Ising model on the Shastry–Sutherland lattice, with J₁, J₂, J₃, J₅, J₇ and J₈

The infinite Shastry–Sutherland lattice has sites (1,−2), (−2,−1), (2,1), (−1,2), repeated with periods (6,0) and (0,6), with metric R² = x² + y². Each site has a spin σ = ±1, and H = Σ J σᵢσⱼ, counting each pair once, with couplings labelled by symmetry class.

class | R² | example | pairs per site
1 | 8 | (4,−1) to (2,1) | 1/2
2 | 10 | (2,1) to (−1,2) | 2
3 | 20 | (−2,−1) to (2,1) | 1
5 | 34 | (1,−2) to (−4,1) | 2
7 | 58 | (−5,−2) to (2,1) | 2
8 | 68 | (4,−1) to (−4,1) | 1

Bound the ground-state energy per site, E₀, for (J₁, J₂, J₃, J₅, J₇, J₈) = (5, −1, −1, −1, 1, 1), (4, 3, −1, −1, 1, 1), (8, −2, 1, 2, 2, −1) and (8, −3, 1, 2, 1, −1).

With spatial averages C = ⟨σᵢσⱼ⟩, the energy per site is E = (1/2)J₁C₁ + 2J₂C₂ + J₃C₃ + 2J₅C₅ + 2J₇C₇ + J₈C₈. An inequality that holds in every state of a small cluster can be averaged over all the cluster's symmetry images. That makes it a linear constraint on these moments in any configuration, periodic or not. Below, a, b, c, … are the values on a cluster's sites, in order, and brackets give the classes of their pairs. Each step adds a constraint that the last optimum violates, and minimizes E again. The steps were picked from a wider search, with the final certificate known.

For (5, −1, −1, −1, 1, 1), E = (5/2)C₁ − 2C₂ − C₃ − 2C₅ + 2C₇ + C₈. Term by term, E ≥ −21/2 at the moments (C₁, C₂, C₃, C₅, C₇, C₈) = (−1, 1, 1, 1, −1, −1).
On the triangle a (4,−1), b (−1,2), c (1,4) [bc in class 1; ab, ac in 5], ⟨(b+c−a)²⟩ = 3 + 2C₁ − 4C₅ ≥ 1, as the sum is odd, so L₁ = 1 + C₁ − 2C₅ ≥ 0. It was −2 at the last optimum; now linear programming gives E ≥ −17/2 at (−1, 1, 1, 0, −1, −1).
On the triangle a (2,1), b (−1,2), c (1,4) [bc in 1; ab, ac in 2], (b+c−a)² ≥ 1 gives L₂ = 1 + C₁ − 2C₂ ≥ 0. It was −2; now E ≥ −13/2 at (−1, 0, 1, 0, −1, −1).
On (−2,−1), (5,2), (1,4) [bc in 3; ac in 5; ab in 7], (a+b−c)² ≥ 1 gives L₃ = 1 − C₃ − C₅ + C₇ ≥ 0. It was −1; now E ≥ −11/2 at (−1, 0, 0, 0, −1, −1).
On the parallelogram a (2,1), b (−2,−1), c (−4,1), d (4,−1) [bc, da in 1; ab in 3; cd in 8], one of a = b, b ≠ c, c ≠ d, d ≠ a must fail. Their failure rates obey (1 − C₃)/2 + 2(1 + C₁)/2 + (1 + C₈)/2 ≥ 1, or L₄ = 2 + 2C₁ − C₃ + C₈ ≥ 0. It was −1; now E ≥ −51/10 at (−3/5, 1/5, −1/5, 1/5, −1, −1).
On (4,−1), (−4,1), (1,4) [ac, bc in 5; ab in 8], (a+b−c)² ≥ 1 gives L₅ = 1 − 2C₅ + C₈ ≥ 0. It was −2/5; now E ≥ −69/14 at (−5/7, 1/7, −1/7, 1/7, −1, −5/7).
On a (1,−2), b (2,1), c (−5,−2), d (−2,5) [ab in 2; bc, cd, da in 7], one of a = b, b ≠ c, c ≠ d, d ≠ a must fail. Their failure rates obey (1 − C₂)/2 + 3(1 + C₇)/2 ≥ 1, or L₆ = 2 − C₂ + 3C₇ ≥ 0. It was −8/7; now E ≥ −43/10 at (−3/5, 1/5, 1/5, 1/5, −3/5, −3/5).
On a (1,−2), b (4,−1), c (2,1), d (8,1), e (1,4) [bc in 1; ab, ac, ce in 2; bd in 3; be in 5; ae, cd in a further class 6, with R² = 36; ad, de in 7], ⟨(a−b−c+d+e)²⟩ = 5 + 2C₁ − 6C₂ − 2C₃ − 2C₅ + 4C₇ ≥ 1, so L₇ = 2 + C₁ − 3C₂ − C₃ − C₅ + 2C₇ ≥ 0. It was −4/5; now E ≥ −89/22 at (−9/11, 1/11, −5/11, 1/11, −7/11, −9/11).
On a (−1,2), b (1,4), c (8,1), d (10,−7), e (2,−5) [ab in 1; bc, ea in 7; cd, de in 8], one of a ≠ b, b ≠ c, c ≠ d, d ≠ e, e ≠ a must fail. Their failure rates obey (1 + C₁)/2 + 2(1 + C₇)/2 + 2(1 + C₈)/2 ≥ 1, or L₈ = 3 + C₁ + 2C₇ + 2C₈ ≥ 0. It was −8/11; now E ≥ −23/6 at (−1, 0, −1/3, 0, −2/3, −1/3).
The certificate is E + 23/6 = (2/3)L₁ + (1/3)L₄ + (2/3)L₇ + (1/3)L₈ + (1/6)(1 + C₁), in which no term is negative. From above, a search of periodic cells suggests σ = −1 only where y ≡ 1, 2, 7 mod 9 (12-site cell). Per cell 6 of 6, 12 of 24, 8 of 12, 12 of 24, 20 of 24 and 8 of 12 pairs are antiparallel, which matches the optimum, so E₀ = −23/6.
Relative to the ordering energy (a uniformly random configuration’s energy minus this one’s), 23/6, the gap went 174%, 122%, 70%, 43%, 33%, 29%, 12%, 5.5%, 0, and dropping one constraint reopens it to 13% (L₁), 17% (L₄), 12% (L₇) or 5.5% (L₈). For general couplings the multipliers are (J₃ − 6J₅ − 2J₇ + J₈)/6 on L₁, (J₃ + J₈ − 2J₂ − 2J₇)/2 on L₂, (J₈ − 2J₃ − 2J₇)/3 on L₄, (2J₇ − J₃ − J₈)/3 on L₇, (J₃ + J₇ + J₈)/3 on L₈ and (3J₁ + 6J₂ + 4J₃ + 6J₅ + 10J₇ − 8J₈)/6 on (1 + C₁). Varying J₅ alone, the proof holds for −7/6 ≤ J₅ ≤ −1/3.

For (4, 3, −1, −1, 1, 1), E = 2C₁ + 6C₂ − C₃ − 2C₅ + 2C₇ + C₈. With L₁ to L₈, E ≥ −10 at (−1, −1, 0, 0, −1, 0).
On the sites of L₂, (a+b+c)² ≥ 1 gives L₉ = 1 + C₁ + 2C₂ ≥ 0. It was −2; now E ≥ −7 at (1, −1, 0, 0, −1, −1).
On (1,−2), (2,1), (−1,2) [ab, bc in 2; ac in 3], (a+b+c)² ≥ 1 gives L₁₀ = 1 + 2C₂ + C₃ ≥ 0. It was −1; now E ≥ −6 at (1/3, −2/3, 1/3, 0, −2/3, −1).
On (−1,−4), (2,1), (1,4) [bc in 2; ab in 5; ac in 8], (a+b+c)² ≥ 1 gives L₁₁ = 1 + C₂ + C₅ + C₈ ≥ 0. It was −2/3; now E ≥ −17/3 at (0, −1/2, 0, 1/6, −5/6, −2/3).
On (−2,−1), (2,1), (5,2) [bc in 2; ab in 3; ac in 7], (a+b+c)² ≥ 1 gives L₁₂ = 1 + C₂ + C₃ + C₇ ≥ 0. It was −1/3; now E ≥ −28/5 at (1/5, −3/5, 1/5, 1/5, −3/5, −3/5).
On a (−1,−4), b (1,−2), c (4,−1), d (−4,1), e (2,1), f (−1,2), g (1,4) [ab, ce, fg in 1; bc, be, df, ef, eg in 2; bf in 3; ac, ad, ae, bd, cf, cg, dg in 5; af, bg, de in 6; ag, cd in 8], ⟨(b+2c+2d+e+f−a−g)²⟩ = 13 + 10C₂ + 2C₃ − 10C₅ + 10C₈ ≥ 1, so L₁₃ = 6 + 5C₂ + C₃ − 5C₅ + 5C₈ ≥ 0. It was −4/5; now E ≥ −11/2 at (1/4, −5/8, 1/4, 1/8, −5/8, −1/2).
On (1,−2), (8,1), (1,4) [ac in 6; ab, bc in 7], (a+b+c)² ≥ 1 gives 1 + 2C₇ + C₆ ≥ 0. On a (−1,−4), b (4,−1), c (−4,1), d (2,1), e (1,4) [bd in 1; de in 2; ab, ac, ad, be, ce in 5; cd in 6; ae, bc in 8], ⟨(a−b−c+d+e)²⟩ = 5 − 2C₁ + 2C₂ − 6C₅ + 4C₈ − 2C₆ ≥ 1, so 2 − C₁ + C₂ − 3C₅ + 2C₈ − C₆ ≥ 0. Adding these two cancels C₆ and leaves L₁₄ = 3 − C₁ + C₂ − 3C₅ + 2C₇ + 2C₈ ≥ 0. It was −1/2; now E ≥ −16/3 at (1/3, −2/3, 1/3, 0, −2/3, −1/3).
The certificate is E + 16/3 = (4/3)L₃ + (7/3)L₉ + (1/3)L₁₀ + (1/3)L₁₁ + (1/3)L₁₄. Take σ = −1 only where x − y ≡ 1, 3, 9, 15, 17, 23, 25, 29, 31 mod 36 (24-site cell). Per cell 4 of 12, 40 of 48, 8 of 24, 24 of 48, 40 of 48 and 16 of 24 pairs are antiparallel, which matches the optimum, so E₀ = −16/3.
Relative to the ordering energy, 16/3, the gap went 88%, 31%, 13%, 6.3%, 5.0%, 3.1%, 0, and dropping one constraint reopens it to 25% (L₃), 50% (L₉), 3.1% (L₁₀), 13% (L₁₁) or 3.1% (L₁₄). The simpler choice of σ = −1 only where y ≡ 1, 2, 5, 7, 11 mod 15 (20-site cell) has moments (−1/5, −2/5, 1/5, 0, −4/5, −3/5), so the certificate's nonzero term is L₁₀ = 2/5, and it lies (1/3)·(2/5) = 2/15 above the lower bound.

For (8, −2, 1, 2, 2, −1), E = 4C₁ − 4C₂ + C₃ + 4C₅ + 4C₇ − C₈. With L₁ to L₁₄, E ≥ −12 at (−1, 0, −1/3, −1, −2/3, 1).
On the sites of L₁, (a+b+c)² ≥ 1 gives L₁₅ = 1 + C₁ + 2C₅ ≥ 0. It was −2; now E ≥ −8 at (−1, 0, −1/3, 0, −2/3, 1).
On a (−4,1), b (4,−1), c (2,1), d (−1,8) [bc in 1; cd, da in 7; ab in 8], one of a = b, b ≠ c, c ≠ d, d ≠ a must fail. Their failure rates obey (1 − C₈)/2 + (1 + C₁)/2 + 2(1 + C₇)/2 ≥ 1, or L₁₆ = 2 + C₁ + 2C₇ − C₈ ≥ 0. It was −4/3, but (0, 1/2, −1, −1/2, −1/2, 1) still reaches −8.
On the sites of L₃, (a+b+c)² ≥ 1 gives L₁₇ = 1 + C₃ + C₅ + C₇ ≥ 0. It was −1; now E ≥ −7 at (0, 1/2, 0, −1/2, −1/2, 1).
On the sites of L₁₁, (a+b−c)² ≥ 1 gives L₁₈ = 1 − C₂ + C₅ − C₈ ≥ 0. It was −1; now E ≥ −48/7 at (−3/7, 2/7, −1/7, −2/7, −4/7, 3/7).
On (1,−2), (8,1), (1,4) [ac in 6; ab, bc in 7], (a+b+c)² ≥ 1 gives 1 + 2C₇ + C₆ ≥ 0. On (1,−2), (8,1), (−1,2) [ac in 3; ab in 7; bc in a further class 11, with R² = 82], (a+b−c)² ≥ 1 gives 1 − C₃ + C₇ − C₁₁ ≥ 0. On a (2,−5), b (−1,−4), c (2,1), d (−1,2), e (1,4) [de in 1; ab, cd, ce in 2; bc in 5; ac, bd in 6; ad in 7; be in 8; ae in 11], ⟨(a−b−c+d+e)²⟩ = 5 + 2C₁ − 6C₂ + 2C₅ + 2C₇ − 2C₈ − 4C₆ + 2C₁₁ ≥ 1, so 2 + C₁ − 3C₂ + C₅ + C₇ − C₈ − 2C₆ + C₁₁ ≥ 0. Adding these three with weights 2, 1 and 1 cancels C₆ and C₁₁ and leaves L₁₉ = 5 + C₁ − 3C₂ − C₃ + C₅ + 6C₇ − C₈ ≥ 0. It was −2/7; now E ≥ −34/5 at (−3/5, 1/5, −1/5, −1/5, −3/5, 1/5).
The certificate is E + 34/5 = (17/10)L₂ + (13/10)L₁₅ + (4/5)L₁₆ + (6/5)L₁₇ + (1/5)L₁₉. Take σ = −1 only where y ≡ 1, 2, 4, 5, 10, 13, 14, 22, 23, 26 mod 30 (20-site cell). Per cell 8 of 10, 16 of 40, 12 of 20, 24 of 40, 32 of 40 and 8 of 20 pairs are antiparallel, which matches the optimum, so E₀ = −34/5.
Relative to the ordering energy, 34/5, the gap went 76%, 18%, 18%, 2.9%, 0.84%, 0, and dropping one constraint reopens it to 18% (L₂), 30% (L₁₅), 13% (L₁₆), 9.2% (L₁₇) or 0.84% (L₁₉). For general couplings the multipliers are (2J₁ − 6J₂ + 3J₃ − 4J₅ − 2J₇ + 2J₈)/10 on L₂, (J₁ + 2J₂ − 2J₅ + 2J₇ + 4J₈)/2 on L₆, (3J₁ + 6J₂ − 3J₃ + 4J₅ + 2J₇ + 8J₈)/10 on L₁₅, (3J₁ + 6J₂ + 2J₃ − 6J₅ + 2J₇ − 2J₈)/10 on L₁₆, (8J₃ + 6J₅ − 3J₁ − 6J₂ − 2J₇ − 8J₈)/10 on L₁₇ and (6J₅ − 3J₁ − 6J₂ − 2J₃ − 2J₇ − 8J₈)/10 on L₁₉. Varying J₂ alone, the proof holds for −2 ≤ J₂ ≤ −5/3. Above −5/3 the structure is beaten by σ = −1 only where y ≡ 1, 2, 7 mod 9 (12-site cell), with moments (−1, 0, −1/3, 0, −2/3, −1/3).

For (8, −3, 1, 2, 1, −1), E = 4C₁ − 6C₂ + C₃ + 4C₅ + 2C₇ − C₈. With L₁ to L₁₉, E ≥ −94/15 at (−7/15, 4/15, −1/5, −4/15, −8/15, 7/15).
On a (1,−2), b (−2,−1), c (4,−1), d (−4,1), e (−1,2), f (5,2), g (1,4), k (−2,5), l (4,5), m (2,7), add these lines, whose means follow the arrows:
  bd + eg + lm → 3C₁
  −(ab + be + de + fl + gl + gm) → −6C₂
  ae + fg → 2C₃
  bg + ce + cg + el → 4C₅
  ak + al + bf + fk → 4C₇
  −(cd + cm) → −2C₈
  dm − bl → 0, in a further class 9, with R² = 72
Over 2¹⁰ states the least sum is −7, so L₂₀ = 7 + 3C₁ − 6C₂ + 2C₃ + 4C₅ + 4C₇ − 2C₈ ≥ 0. It was −8/15; now E ≥ −6 at (−1, 0, −1, 0, 0, 1).
The certificate is E + 6 = (3/2)L₂ + L₁₅ + (1/2)L₂₀. Take σ = −1 only where y ≡ 1, 2, 10, 11 mod 12 (8-site cell). Per cell 2 of 4, 4 of 16, 4 of 8, 12 of 16, 12 of 16 and 4 of 8 pairs are antiparallel, and the moments are (0, 1/2, 0, −1/2, −1/2, 0), so E₀ = −6.
Relative to the ordering energy, 6, the gap went 4.4%, 0, and dropping one constraint reopens it to 50% (L₂), 33% (L₁₅) or 4.4% (L₂₀). The simpler choice of σ = −1 only where x ≡ 1 mod 3 (4-site cell) has moments (−1, 0, −1, 0, 0, −1), so the certificate's nonzero term is L₂₀ = 4, and it lies (1/2)·4 = 2 above the lower bound.

The searches whose results were kept took 0.7 s.